Completing the square for H₄³⁺ as a piece of the body-centred cubic lattice

Nuclei 1–4, each of charge 1, are fixed at (0,1,1), (1,0,0), (1,2,0) and (2,1,1), in units of 2.5/√3. An electron in ℝ³, at distances r₁, …, r₄ from them, has H = −½Δ − 1/r₁ − 1/r₂ − 1/r₃ − 1/r₄ in atomic units. We bound its ground energy E from below by an inequality that holds point by point.

Bounds are rounded outwards (lower ones down, upper ones up), and the proved floor on W also leaves a small margin. Gaps, and the percentages of them closed, come from the printed numbers.

For any real vector field F, ‖∇ψ + Fψ‖² ≥ 0 shows that E is at least the infimum of W = V + ½div F − ½|F|², V being H's potential. With unit vectors uᵢ pointing away from the nuclei, div uᵢ = 2/rᵢ. So F = u₁ + u₂ + u₃ + u₄ cancels V exactly, but reaches |F| = 4 far away and proves only E ≥ −8.

The point group D₂d makes all 4 sites equivalent. The distances are
site | to 1 | to 2 | to 3 | to 4
1 | 0 | 2.5 | 2.5 | 2.89

Keep those cusps but let F = Σ fᵢuᵢ weaken with tᵢ = rᵢ/(rᵢ + 2). Then V + ½div F = Σ [(fᵢ − Zᵢ)/rᵢ + ½uᵢ·∇fᵢ], Zᵢ being the charges. Tuning the coefficients, and then searching among round ones nearby, gives
f₁ = 1 − 1.6t₁ − 1.8t₁² + t₁(t₂+t₃) + 0.8t₁t₄,
and the others by symmetry. Far away every t is 1, so Σ fᵢ = 4×0.4 = 1.6 and W = −1.28. At some nearer points, in floating point, with W from the two rounded columns before it:
point | all tᵢ | all fᵢ | V + ½div F | ½F² | W
centroid | 0.45 0.45 0.45 0.45 | 0.48 0.48 0.48 0.48 | −1.997 | 0.000 | −1.997
midway 1–2 | 0.38 0.38 0.54 0.54 | 0.64 0.64 0.27 0.27 | −1.772 | 0.105 | −1.877
midway 1–4 | 0.42 0.51 0.51 0.42 | 0.58 0.36 0.36 0.58 | −1.833 | 0.130 | −1.963
2 beyond 1, seen from the centroid | 0.50 0.68 0.68 0.70 | 0.71 0.27 0.27 0.22 | −0.693 | 1.011 | −1.704
At a nucleus W stays finite, but can depend on the direction of approach: −1.85 ± 0.05 at 1. The lowest value that a search finds is −1.9967, at the distances 0.59, 2.8, 2.8, 2.7 from the nuclei. Points prove nothing between them, so interval arithmetic covers space, up to symmetry, with about 30000 boxes, and proves W ≥ −1.998 in all of them and beyond. Hence E ≥ −1.998.

W is concave in the coefficients, so tuning them is a convex problem. The proved floors below come from unrounded coefficients, tuned with a penalty on their size and a margin far away to spare boxes; the last column is the optimum without those, on sample points and uncertified. If ten million boxes give no proof, the penalty is raised, and the table counts only the last try. Gaps are measured from the top of −1.9227 ≤ E ≤ −1.9215, which 19 Sturmian shells give in 6.6 s.
terms in fᵢ | coefficients | E ≥ | gap/(−E) | boxes | time | optimum
tᵢ | 1 | −3.23 | 68% | 1000 | 0.6 s | −3.21
up to tᵢ² | 2 | −3.13 | 63% | 2000 | 0.4 s | −3.08
up to tᵢ⁴ | 4 | −2.18 | 13% | 30000 | 0.6 s | −2.17
up to tᵢ², tᵢtⱼ | 4 | −1.986 | 3.4% | 50000 | 1.2 s | −1.983
up to tᵢ³, tᵢtⱼ | 5 | −1.978 | 2.9% | 60000 | 1.2 s | −1.976
up to tᵢ⁴, tᵢtⱼ, tᵢ²tⱼ, tᵢtⱼ² | 10 | −1.966 | 2.3% | 300000 | 3.7 s | −1.965

From the optimum −3.08, two more powers of tᵢ close 79% of the gap, and the products tᵢtⱼ instead close 95%. In the second row, 93% of the optimum's Lagrange multipliers sit within 0.1 of {1–4}, where W swings over −2.39 ± 0.69 with the direction. With the products that swing is ± 0.06. Leaving out one product and its symmetric partners lowers the optimum −1.983 to −2.356 for t₁t₂ (2.5 apart) and −2.123 for t₁t₄ (2.89 apart).